Sums of squares for the gap of a qutrit chain with a matrix-product ground state

On an infinite chain with the states |0⟩, |1⟩, |2⟩, Ω has amplitudes ⋯A(s₁)A(s₂)⋯, where
A(0) = [[2,2], [−2,0]]
A(1) = [[1,−2], [−1,1]]
A(2) = [[0,1], [1,−1]]
In H = Σhᵢ, each h projects 2 adjacent sites on the kernel of their density matrix in Ω. Bound the bulk gap Δ.

All bounds are rounded outwards (lower ones down, upper ones up). The percentage width comes from the printed bounds, as does the percentage after “at least”, which is rounded down.

The entries of A(s₁)A(s₂) give the 2-site states that occur in Ω:
(1,1): 2|02⟩ + 6|10⟩ + 3|11⟩ − 2|12⟩ − 2|20⟩ − |21⟩ + |22⟩
(1,2): 4|00⟩ − 2|01⟩ + 2|10⟩ − 4|11⟩ + 3|12⟩ + |21⟩ − |22⟩
(2,1): −4|00⟩ − 2|01⟩ − 4|10⟩ − 2|11⟩ + |12⟩ + 4|20⟩ + 2|21⟩ − |22⟩
(2,2): −4|00⟩ + 4|01⟩ − 2|02⟩ − 2|10⟩ + 3|11⟩ − 2|12⟩ + 2|20⟩ − 3|21⟩ + 2|22⟩
They span 4 of 9 dimensions. Products of length 2 span all 2×2 matrices and 3 sites have exactly 4 zero-energy states. So on any longer stretch those differ only by their end indices, and Ω is the infinite chain's only one. The range of h is the orthogonal complement, spanned by these vectors:
|00⟩ − |01⟩ − |02⟩ − 2|12⟩ + |20⟩
|01⟩ + |02⟩ − 2|11⟩ − 2|12⟩
|00⟩ + 3|02⟩ − |10⟩ + |20⟩ − 2|21⟩
|00⟩ + 2|01⟩ − |02⟩ + |10⟩ + 2|11⟩ + 2|20⟩ + 2|21⟩ − 4|22⟩
|00⟩ + 2|01⟩ + |02⟩ + |20⟩ + 4|21⟩ + 4|22⟩

The transfer map E(X) = ΣA(s)XA(s)ᵀ is [[5,2,2,9], [−5,1,−1,−3], [−5,−1,1,−3], [6,−2,−2,2]] on X₁₁,X₁₂,X₂₁,X₂₂. From (x − 2)(x − 11)(x² + 4x + 8) = 0 its top eigenvalue is λ = 11, with left eigenvector L = diag(1, 1) and right R = [[87,−63], [−63,86]]. The next in modulus is 2.828e^(±0.75πi), so the correlation length is 0.736.

One site has density matrix [[536,256,−254], [256,982,−534], [−254,−534,385]]/1903. A single mode Σₓe^(ikx)(Oₓ − ⟨O⟩)Ω is orthogonal to Ω, so Δ is at most its energy f/S, where f and S are the Fourier sums over all x of ⟨O₀†HOₓ⟩ and of the connected Cₓ = ⟨O₀†Oₓ⟩. Cₓ and S come from unrounded values:
O | ⟨O⟩ | C₀, C₁, C₂ | f | k | S | Δ ≤
|0⟩⟨0| | 0.282 | 0.202, 0.0223, 0.0182 | 0.1992 + 0.06496 cos k | π | 0.2138 | 0.628
|0⟩⟨1| | 0.135 | 0.498, 0.0381, 0.0160 | 0.1714 + 0.05519 cos k | π | 0.4421 | 0.263
|0⟩⟨2| | −0.133 | 0.184, −0.0268, 0.0102 | 0.1052 + 0.005564 cos k | π | 0.2573 | 0.388
|1⟩⟨0| | 0.135 | 0.264, 0.0381, 0.0160 | 0.2471 + 0.1020 cos k | π | 0.2077 | 0.699
|1⟩⟨1| | 0.516 | 0.250, −0.00120, 0.0244 | 0.277 + 0.0781 cos k | π | 0.321 | 0.620
|1⟩⟨2| | −0.281 | 0.124, 0.0110, 0.000277 | 0.155 + 0.0214 cos k | π/3 | 0.138 | 1.21
|2⟩⟨0| | −0.133 | 0.264, −0.0268, 0.0102 | 0.364 + 0.0107 cos k | π | 0.337 | 1.05
|2⟩⟨1| | −0.281 | 0.437, 0.0110, 0.000277 | 0.716 − 0.00921 cos k | 0 | 0.457 | 1.55
|2⟩⟨2| | 35/173 | 0.161, 0.00598, −0.00359 | 0.271 + 0.0278 cos k | 2π/3 | 0.161 | 1.60
Optimizing a plane wave of one tensor B that replaces the A's on 1, 2, 3, 4, 5 sites (8, 24, 72, 216, 648 parameters, 1 s) gives Δ ≤ 0.1215, 0.11773, 0.11762, 0.11762, 0.11761 at k = π.

Lower bounds. Let εₘ be the least nonzero level of m consecutive terms with open ends. Terms more than 1 apart commute, so their products are ≥ 0, and ‖h‖ ≤ 1. Squaring the block and adding its translates, as Knabe did, then gives Δ ≥ (mεₘ − 1)/(m − 1), which no length below makes positive. More flexibly, a semidefinite program makes Σᵢⱼhᵢhⱼ/(m − |i − j|) − γΣhᵢ/m + Y⊗1 − 1⊗Y ≥ 0 on the block, where Y acts on the excited states of m − 1 terms, within each class of strings that they connect. Over all translates Y cancels and only distant products are missing, so H² ≥ γH and Δ ≥ γ.
m | largest matrix | εₘ ≥ | unknowns in Y | γ | seconds
2 | 27 | 0.1422 | 15 | 0.0488 | 0.01
3 | 81 | 0.1345 | 276 | 0.1147 | 0.1
4 | 243 | 0.1255 | 3003 | 0.11727 | 8

What mattered at m = 3. Each version of that inequality is limited by a worst block state (uncertified), whose products at distance 0, 1, … add up to about the best γ, in units of its energy. With Y = 0 it has 16, 51, 33% of its energy on successive terms, whereas Y forces equal shares.
version | products by distance | γ
Y = 0 | 1.000, −1.300, 0.012 | none
no products beyond distance 1 | 1.0000, −0.9260 | 0.0740
full | 1.000, −0.907, 0.022 | 0.1147

So 0.11727 ≤ Δ ≤ 0.11761, a width of 0.29% of the upper bound. The level ε₄ exceeds Δ by at least 6.7%. A ring of 9 sites has gap 0.118 (uncertified), but these bounds are for the infinite chain.